Bounds from closed walks for the mass-imbalanced Hubbard model on the honeycomb lattice at n = 1

Spin-½ electrons move on an infinite two-dimensional lattice with sites A and B in each cell. Each cell's bonds, with the far end's cell offset in brackets, are A–B, B–A(1,0), B–A(0,1). Each site has three bonds.

  H = Σ_bonds [−t↑ T↑_ij − t↓ T↓_ij] + Σ_sites U d_i,

with T↑_ij = c†_i↑ c_j↑ + h.c., T↓_ij = c†_i↓ c_j↓ + h.c., n_i = n_i↑ + n_i↓ and d_i = n_i↑ n_i↓. Here t↑ = 1, t↓ = 0.6 and U = 5. There is n = 1 electron per site, with any magnetization, and e is the ground-state energy per site. What do closed walks prove about e and ⟨d⟩?

Bounds are rounded outwards (lower ones down, upper ones up). Gaps come from the printed bounds, as does the percentage after “at least”, which is rounded down.

The Langer–Mattis bound. The lattice is bipartite, with A on one side and B on the other, so averaging over particle–hole conjugation makes every ⟨n_iσ⟩ = ½. Then b_iσ = (2n_i,−σ − 1)c_iσ has {b, b†} = 1 and ⟨{c, b†}⟩ = 0, so c and b obey Pauli's principle as two orbitals would. Since d = (c†b + b†c)/4 + n_σ/2, H is quadratic in them apart from U/4 per site, and a level ε of the spin-up hopping matrix gives the block [[ε, 25/32], [25/32, 0]] for spin up and 0.6 times that for spin down, with U shared in the ratio of the hoppings. Filling the negative levels gives
  e ≥ 1.25 − avg √(0.64ε² + 1.5625),
where avg is the mean over that matrix's spectrum. The Fermi sea of the mean hopping in a staggered magnetic field ±Δ has ⟨d_i⟩ = ¼ − m_i², m_i being its staggered shift of ⟨n_i↑⟩. With |U|m² ≥ 2Δm − Δ²/|U|,
  e ≤ 1.25 + Δ²/5 − avg √(0.64ε² + Δ²).

At wave vector k the levels solve ε² − 3 − 2 cos k₁ − 2 cos k₂ − 2 cos(k₁ − k₂) = 0. Let w count the walks of j steps to each site. Then Σw², averaged over the start, is M_2j = avg ε^2j.
  From A (and likewise B), by j:
    1: 1 on B(−1,0), B(0,−1), B. Σw² = 3.
    2: 3 on A; 1 on A(−1,0), A(−1,1), A(0,−1), A(0,1), A(1,−1), A(1,0). Σw² = 15.
    3: 5 on B(−1,0), B(0,−1), B; 2 on B(−1,−1), B(−1,1), B(1,−1); 1 on B(−2,0), B(−2,1), B(0,−2), B(0,1), B(1,−2), B(1,0). Σw² = 93.
    4: 15 on A; 8 on A(−1,0), A(−1,1), A(0,−1), A(0,1), A(1,−1), A(1,0); 2 on A(−2,1), A(−1,−1), A(−1,2), A(1,−2), A(1,1), A(2,−1); 1 on A(−2,0), A(−2,2), A(0,−2), A(0,2), A(2,−2), A(2,0). Σw² = 639.
    5: 31 on 3 sites; 18 on 3 sites; 11 on 6 sites; 3 on 6 sites; 2 on 3 sites; 1 on 6 sites. Σw² = 4653.
    6: 93 on A; 60 on 6 sites; 24 on 6 sites; 15 on 6 sites; 3 on 12 sites; 1 on 6 sites. Σw² = 35169.
So M_2 = 3, M_4 = 15, M_6 = 93, M_8 = 639, M_10 = 4653 and M_12 = 35169.

In x = ε², the square root has negative even derivatives and positive odd ones. So Gauss's quadrature overestimates its mean, and Radau's, with an extra node at x = 0, underestimates it.
  One Gauss node, at M_2: e ≥ 1.25 − √(0.64 × 3 + 1.5625) ≥ −0.6162.
  One Radau node, at M_4/M_2 = 5 with weight M_2²/M_4 = 0.6, and Δ = 2.2: 1.25 + 0.968 − (0.4) × 2.2 − (0.6)√(0.64 × 5 + 4.84) gives e ≤ −0.3632.
More nodes are zeros of the orthogonal polynomials P_(j+1) = εP_j − a_j P_(j−1), with a_j = 3, 2, 3, 5/3, 44/15, 393/220. Each sum is of weight × square root, and its bound is certified from unrounded values.
  Gauss, to M_6: x² − 8x + 9 = 0 at 1.35425 and 6.64575; 0.68898 × 1.55860 + 0.31102 × 2.41159 ≈ 1.82390, so e ≥ −0.5739.
  Radau, to M_8, Δ = 2.1: 3x² − 29x + 52 = 0 at 2.37818 and 7.28849; 0.19231 × 2.10000 + 0.58792 × 2.43558 + 0.21977 × 3.01241 ≈ 2.49781, so e ≤ −0.3658.
  Gauss, to M_10: 5x³ − 63x² + 204x − 132 = 0 at 0.85976, 3.93308 and 7.80715; 0.49109 × 1.45353 + 0.36018 × 2.01982 + 0.14873 × 2.56107 ≈ 1.82222, so e ≥ −0.5723.
  Radau, to M_12, Δ = 2.1: 44x³ − 633x² + 2555x − 2524 = 0 at 1.46616, 4.84523 and 8.07498; 0.10381 × 2.10000 + 0.50615 × 2.31265 + 0.27609 × 2.74061 + 0.11395 × 3.09483 ≈ 2.49786, so e ≤ −0.3658.
Walks of 16 steps give −0.5722 ≤ e ≤ −0.3658, and of 24 or 32 steps give −0.5721 ≤ e ≤ −0.3658, in <0.1 s. By Radau's rule the lower formula is at most −0.5720.

Anderson's bound instead spreads one cell of H − μN over equivalent terms of an operator h on the sites A01 B01 A02 B10 A11 B11, numbered from 1, and takes its lowest level over all particle numbers. Sites are named by position, so B10 is site B of cell (1,0). The best weights, at μ = 2.66, round to
  h = −1.18(T↓_12 + T↓_23 + T↓_45 + T↓_56)/4 − 0.62 T↓_25 − 1.94(T↑_12 + T↑_23 + T↑_45 + T↑_56)/4 − 1.06 T↑_25 + 0.78(d_1 + d_3 + d_4 + d_6)/4 + 9.22(d_2 + d_5)/2 − 0.61(n_1 + n_3 + n_4 + n_6)/4 − 4.71(n_2 + n_5)/2.
With 0, 1, 2, … electrons the lowest levels are about 0.00, −3.55, −5.53, −5.93, −6.21, −6.32, −6.439, −6.431, −6.427, −6.26, −5.97, −4.09, −0.64. The proved minimum gives e ≥ [−6.4392 + 2.66 × 2]/2 = −0.5596.
Below, U varies, and the best bounds' gap is relative to |upper bound|.
U | Langer–Mattis | cluster | upper bound | gap
1.25 | −0.9962 | −1.1025 | −0.9453 | 5.4%
2.5 | −0.8092 | −0.8757 | −0.6529 | 24%
5 | −0.5721 | −0.5596 | −0.3658 | 53%
10 | −0.3459 | −0.2847 | −0.1895 | 50%
20 | −0.1863 | −0.1374 | −0.0956 | 44%
The cluster is better at U = 5, 10 and 20. At large U the two formulas tend to −3.84/|U| and −1.92/|U|.

At U = 5, a matrix-product state of bond dimension 120 on independent strips improves the upper bound to −0.3965, so at least 14% of the gap between the two 32-step bounds lies on the upper side. Thus −0.5596 ≤ e ≤ −0.3965. The lower bound comes from the cluster, as worked above. Since e is concave in U with slope ⟨d⟩, the chord to U = 10 gives ⟨d⟩ ≥ (−0.2847 + 0.3965)/5 ≥ 0.022, and that to U = 1.25 gives ⟨d⟩ ≤ (−0.3965 + 0.9962)/3.75 ≤ 0.160. Uncertified, the lower formula's slope is 0.070, and the best trial state has 0.064.